Quantum bond vibrations in a C₂₂H₁₆ skeleton with two six-membered rings and two eight-membered rings

In a Su–Schrieffer–Heeger model without Coulomb terms, 22 π electrons in all, each of spin ½, move on 22 carbon atoms, bonded along 1–2–3–4–5–6–1, 3–10–9–8–7–4, 8–16–17–18–19–20–21–22–15–16, 9–11–12–13–14–15. The one-electron matrix h has −t on each of the 25 bonds, and each t is the coordinate of its own untruncated oscillator, with the potential (t − 1)²/κ and the quantum ω. In units of an unstrained bond's hopping, κ = 1 and ω = 0.2. Enclose the ground energy E, counted from the free oscillators' zero-point energy.

Bounds are rounded outwards (lower ones down, upper ones up), and both terms of a bond's energy are rounded so as to lower it. The tables' gaps come from the printed numbers.

At t = 1, det(x + h) = x²² − 25x²⁰ + 266x¹⁸ − 1581x¹⁶ + 5786x¹⁴ − 13530x¹² + 20261x¹⁰ − 18880x⁸ + 10217x⁶ − 2794x⁴ + 288x² − 1. The occupied Hückel levels are −2.456, −2.175, −1.855, −1.688, −1.580, −1.382, −1.258, −1.131, −0.666, −0.482, −0.060, which before rounding give −29.465. A Lewis structure that doubles 1–2, 3–10, 4–7, 5–6, 8–9, 11–12, 13–14, 15–22, 16–17, 18–19, 20–21, at t = 2, gives E ≤ −11·3 = −33.

At any geometry the electrons' energy is at least −tr|X|, with X = h − μ, and tr|X| ≤ tr(A + XA⁻¹X)/2 for every matrix A > 0. That is quadratic in the t's, so H lies above a set of softened harmonic oscillators. For μ = 0 and a diagonal A, each atom adds −A/2. A bond gains −ct², with c the mean of 1/A on its two atoms, and its ground energy is −c/(1 − κc) + (ω/2)(√(1 − κc) − 1).
A = 2.5, as in McClelland's bound, gives E ≥ −22·1.25 − 25(0.6667 + 0.0226) = −44.7325. Better, take A = 2.4 on the 16 atoms with two bonds and 2.8 on the six atoms with three bonds:
eleven bonds of type 2–2: c = 5/12, 1 − κc = 7/12, energy −0.7143 − 0.0237
ten bonds of type 2–3: c = 65/168, 1 − κc = 103/168, energy −0.6311 − 0.0217
four bonds of type 3–3: c = 5/14, 1 − κc = 9/14, energy −0.5556 − 0.0199
So E ≥ −(16·2.4 + 6·2.8)/2 − 11·0.738 − 10·0.6528 − 4·0.5755 = −44.548.

From above, relaxing the bonds to t = 1 + κp, with p the bond order, moves the levels to −3.81, −3.40, −2.97, −2.77, −2.50, −2.26, −2.04, −1.77, −1.18, −0.92, −0.49, at an elastic cost of 9.524. From the unrounded levels, that determinant gives E ≤ −38.687, and mixing in states with one phonon and one electron–hole pair gives E ≤ −38.877 (60 ms). The unrounded levels' HOMO–LUMO gap goes from 0.120 to 0.980. The tables give upper minus lower bound relative to the upper bound's gain over Hückel, here 9.412. The choice A = |X|, with μ at the Fermi level, makes the inequality exact at one geometry. At the relaxed one its diagonal is 2.20, 2.14, 2.48, 2.48, 2.14, 2.20, 2.06, 2.42, 2.44, 2.05, 2.08, 2.15, 2.12, 2.10, 2.37, 2.34, 2.03, 2.11, 2.10, 2.08, 2.12, 2.00. The first two rows are worked above, and the last bound is a separate certificate with a full matrix A.
A | E ≥ | gap
a number | −44.7325 | 62%
by number of bonds | −44.548 | 60%
|X| with every t ≈ 1.58 | no bound: the oscillators are unstable | undefined
|X| at the relaxed geometry | no bound: the oscillators are unstable | undefined
optimized (20 ms) | −39.757 | 9.3%

The optimized A leaves frequencies of 0.17 to 0.80 times ω. Against the determinant it loses 1.070, 8.6% of that in the potential's minimum and 91.4% in zero-point energy, while the phonon admixture gains 0.190. Uncertified:
bonds | Hückel p | relaxed t | mean t in the lower bound
1–2, 5–6 | 0.73 | 1.76 | 1.73
1–6 | 0.59 | 1.55 | 1.56
2–3, 4–5 | 0.54 | 1.52 | 1.53
3–4 | 0.48 | 1.54 | 1.51
3–10, 4–7 | 0.59 | 1.55 | 1.54
7–8 | 0.62 | 1.71 | 1.67
8–9 | 0.45 | 1.48 | 1.45
8–16 | 0.50 | 1.36 | 1.41
9–10 | 0.62 | 1.70 | 1.68
9–11 | 0.53 | 1.38 | 1.41
11–12 | 0.68 | 1.84 | 1.77
12–13 | 0.61 | 1.42 | 1.48
13–14 | 0.65 | 1.83 | 1.73
14–15 | 0.60 | 1.41 | 1.50
15–16 | 0.26 | 1.22 | 1.40
15–22 | 0.68 | 1.83 | 1.56
16–17 | 0.73 | 1.85 | 1.61
17–18 | 0.50 | 1.34 | 1.59
18–19 | 0.74 | 1.88 | 1.61
19–20 | 0.51 | 1.33 | 1.60
20–21 | 0.73 | 1.88 | 1.59
21–22 | 0.53 | 1.35 | 1.63

one change | range of relaxed t | E ≥, relaxed A | E ≥, optimized A | E ≤ | gap
ω = 0.03 | as above | unstable | −38.897 | −38.718 | 1.9%
ω = 0.3 | as above | unstable | −40.233 | −38.958 | 13%
ω = 0.5 | as above | unstable | −41.117 | −39.103 | 21%
ω = 1 | as above | unstable | −43.096 | −39.391 | 37%
κ = 0.1 | 1.03 to 1.08 | −30.608 | −30.571 | −30.397 | 19%
κ = 0.2 | 1.05 to 1.15 | −31.699 | −31.627 | −31.328 | 16%
κ = 0.3 | 1.07 to 1.23 | −32.760 | −32.664 | −32.260 | 14%
κ = 1.2 | 1.26 to 2.08 | unstable | −41.774 | −40.810 | 8.5%
κ = 1.5 | 1.32 to 2.38 | unstable | −44.810 | −43.740 | 7.5%